Testing 14 moments of three boson modes

The a are boson annihilation operators. Does any state have these means?
  (a) ⟨a₁⟩ = −0.36, ⟨a₂⟩ = 0.16, ⟨a₂a₃⟩ = 0.2, ⟨a₁†a₁⟩ = 0.42, ⟨a₂†a₁⟩ = 0.14, ⟨a₂†a₂⟩ = 0.42, ⟨a₃†a₃⟩ = 0.76, ⟨a₂†a₂²⟩ = 0.16, ⟨a₂†a₁a₂⟩ = −0.2, ⟨a₂†a₂a₃⟩ = 0.18, ⟨a₂†²a₂²⟩ = 0.18, ⟨a₂†a₃†a₁⟩ = 0.24, ⟨a₂†²a₁a₂⟩ = 0, ⟨a₁†a₂†a₁a₂⟩ = 0
  (b) ⟨a₁⟩ = 0.14, ⟨a₂⟩ = 0.42, ⟨a₂a₃⟩ = −0.4, ⟨a₁†a₁⟩ = 0.38, ⟨a₂†a₁⟩ = −0.06, ⟨a₂†a₂⟩ = 0.26, ⟨a₃†a₃⟩ = 1.12, ⟨a₂†a₂²⟩ = 0.28, ⟨a₂†a₁a₂⟩ = 0.5, ⟨a₂†a₂a₃⟩ = −0.12, ⟨a₂†²a₂²⟩ = 0.36, ⟨a₂†a₃†a₁⟩ = −0.12, ⟨a₂†²a₁a₂⟩ = 0.2, ⟨a₁†a₂†a₁a₂⟩ = 0
  (c) ⟨a₁⟩ = 0, ⟨a₂⟩ = 0.48, ⟨a₂a₃⟩ = −0.32, ⟨a₁†a₁⟩ = 0.24, ⟨a₂†a₁⟩ = 0.32, ⟨a₂†a₂⟩ = 0.68, ⟨a₃†a₃⟩ = 0.68, ⟨a₂†a₂²⟩ = 0, ⟨a₂†a₁a₂⟩ = −0.2, ⟨a₂†a₂a₃⟩ = −0.36, ⟨a₂†²a₂²⟩ = 0, ⟨a₂†a₃†a₁⟩ = 0.16, ⟨a₂†²a₁a₂⟩ = −0.1, ⟨a₁†a₂†a₁a₂⟩ = 0
  (d) ⟨a₁⟩ = −0.06, ⟨a₂⟩ = 0.18, ⟨a₂a₃⟩ = 0, ⟨a₁†a₁⟩ = 0.44, ⟨a₂†a₁⟩ = 0.36, ⟨a₂†a₂⟩ = 0.2, ⟨a₃†a₃⟩ = 0.9, ⟨a₂†a₂²⟩ = −0.04, ⟨a₂†a₁a₂⟩ = −0.18, ⟨a₂†a₂a₃⟩ = −0.04, ⟨a₂†²a₂²⟩ = 0.48, ⟨a₂†a₃†a₁⟩ = 0.24, ⟨a₂†²a₁a₂⟩ = 0.16, ⟨a₁†a₂†a₁a₂⟩ = 0.02

(a) For A = x₁·a₂† + x₂·a₃ + x₃·a₂†a₁ + x₄·a₂†a₂ with real x, every state has ⟨A†A⟩ = xᵀMx ≥ 0. Here Mᵢⱼ is the real part of ⟨Oᵢ†Oⱼ⟩, for the operators O in A. The given means are real, so the adjoint of each operator has the same mean:
  M₁₁ = 1 + ⟨a₂†a₂⟩; M₁₂ = ⟨a₂a₃⟩; M₁₃ = ⟨a₁⟩ + ⟨a₂†a₁a₂⟩; M₁₄ = ⟨a₂⟩ + ⟨a₂†a₂²⟩
  M₂₂ = ⟨a₃†a₃⟩; M₂₃ = ⟨a₂†a₃†a₁⟩; M₂₄ = ⟨a₂†a₂a₃⟩
  M₃₃ = ⟨a₁†a₁⟩ + ⟨a₁†a₂†a₁a₂⟩; M₃₄ = ⟨a₂†a₁⟩ + ⟨a₂†²a₁a₂⟩
  M₄₄ = ⟨a₂†a₂⟩ + ⟨a₂†²a₂²⟩
With the given numbers, M = [[1.42, 0.2, −0.56, 0.32], [0.2, 0.76, 0.24, 0.18], [−0.56, 0.24, 0.42, 0.14], [0.32, 0.18, 0.14, 0.6]]. No principal 2 × 2 minor is negative. Completing squares,
  50xᵀMx = (1/21)(−28x₁ + 12x₂ + 21x₃ + 7x₄)² + (1/249)(76x₁ + 15x₂ + 83x₄)² + (1/72127)(869x₁ + 1778x₂)² − (82669/6083)x₂².

The squared forms are independent, so a negative coefficient makes xᵀMx negative for some x, and no state has these means. For example, A = 2a₂† − a₃ + 4a₂†a₁ − 2a₂†a₂ demands 4 + 16⟨a₁⟩ − 8⟨a₂⟩ − 16⟨a₂†a₁⟩ + 16⟨a₁†a₁⟩ − 4⟨a₂a₃⟩ + 8⟨a₂†a₂⟩ + ⟨a₃†a₃⟩ − 8⟨a₂†a₃†a₁⟩ + 16⟨a₂†a₁a₂⟩ + 4⟨a₂†a₂a₃⟩ − 8⟨a₂†a₂²⟩ − 16⟨a₂†²a₁a₂⟩ + 16⟨a₁†a₂†a₁a₂⟩ + 4⟨a₂†²a₂²⟩ ≥ 0, but 4 + 16·(−0.36) − 8·0.16 − 16·0.14 + 16·0.42 − 4·0.2 + 8·0.42 + 0.76 − 8·0.24 + 16·(−0.2) + 4·0.18 − 8·0.16 + 4·0.18 = −0.2.

(b) With the given numbers, M = [[1.26, −0.4, 0.64, 0.7], [−0.4, 1.12, −0.12, −0.12], [0.64, −0.12, 0.38, 0.14], [0.7, −0.12, 0.14, 0.62]]. Completing squares,
  50xᵀMx = (1/19)(32x₁ − 6x₂ + 19x₃ + 7x₄)² + (3/380)(49x₁ − 8x₂ + 60x₄)² + (1/335)(−17x₁ + 134x₂)² − (2871/268)x₁².

No state has these means: A = a₂† − a₂†a₁ − a₂†a₂ demands 1 − 2⟨a₁⟩ − 2⟨a₂⟩ + 2⟨a₂†a₁⟩ + ⟨a₁†a₁⟩ + 2⟨a₂†a₂⟩ − 2⟨a₂†a₁a₂⟩ − 2⟨a₂†a₂²⟩ + 2⟨a₂†²a₁a₂⟩ + ⟨a₁†a₂†a₁a₂⟩ + ⟨a₂†²a₂²⟩ ≥ 0, but 1 − 2·0.14 − 2·0.42 + 2·(−0.06) + 0.38 + 2·0.26 − 2·0.5 − 2·0.28 + 2·0.2 + 0.36 = −0.14.

(c) With the given numbers, M = [[1.68, −0.32, −0.2, 0.48], [−0.32, 0.68, 0.16, −0.36], [−0.2, 0.16, 0.24, 0.22], [0.48, −0.36, 0.22, 0.68]]. Completing squares,
  50xᵀMx = (1/12)(−10x₁ + 8x₂ + 12x₃ + 11x₄)² + (2/129)(−14x₁ + 43x₂ − 38x₄)² + (1/45236)(4286x₁ + 263x₄)² − (87700/263)x₁².

No state has these means: A = a₂† − a₃ + 3a₂†a₁ − 2a₂†a₂ demands 1 + 6⟨a₁⟩ − 4⟨a₂⟩ − 12⟨a₂†a₁⟩ + 9⟨a₁†a₁⟩ − 2⟨a₂a₃⟩ + 5⟨a₂†a₂⟩ + ⟨a₃†a₃⟩ − 6⟨a₂†a₃†a₁⟩ + 6⟨a₂†a₁a₂⟩ + 4⟨a₂†a₂a₃⟩ − 4⟨a₂†a₂²⟩ − 12⟨a₂†²a₁a₂⟩ + 9⟨a₁†a₂†a₁a₂⟩ + 4⟨a₂†²a₂²⟩ ≥ 0, but 1 − 4·0.48 − 12·0.32 + 9·0.24 − 2·(−0.32) + 5·0.68 + 0.68 − 6·0.16 + 6·(−0.2) + 4·(−0.36) − 12·(−0.1) = −0.28.

(d) With the given numbers, M = [[1.2, 0, −0.24, 0.14], [0, 0.9, 0.24, −0.04], [−0.24, 0.24, 0.46, 0.52], [0.14, −0.04, 0.52, 0.68]]. Completing squares,
  50xᵀMx = (1/45)(45x₂ + 12x₃ − 2x₄)² + (1/60)(60x₁ − 12x₃ + 7x₄)² + (1/3915)(261x₃ + 419x₄)² − (36797/3132)x₄².

No state has these means: A = a₂† − a₃ + 2a₂†a₁ − 2a₂†a₂ demands 1 + 4⟨a₁⟩ − 4⟨a₂⟩ − 8⟨a₂†a₁⟩ + 4⟨a₁†a₁⟩ − 2⟨a₂a₃⟩ + 5⟨a₂†a₂⟩ + ⟨a₃†a₃⟩ − 4⟨a₂†a₃†a₁⟩ + 4⟨a₂†a₁a₂⟩ + 4⟨a₂†a₂a₃⟩ − 4⟨a₂†a₂²⟩ − 8⟨a₂†²a₁a₂⟩ + 4⟨a₁†a₂†a₁a₂⟩ + 4⟨a₂†²a₂²⟩ ≥ 0, but 1 + 4·(−0.06) − 4·0.18 − 8·0.36 + 4·0.44 + 5·0.2 + 0.9 − 4·0.24 + 4·(−0.18) + 4·(−0.04) − 4·(−0.04) − 8·0.16 + 4·0.02 + 4·0.48 = −0.14.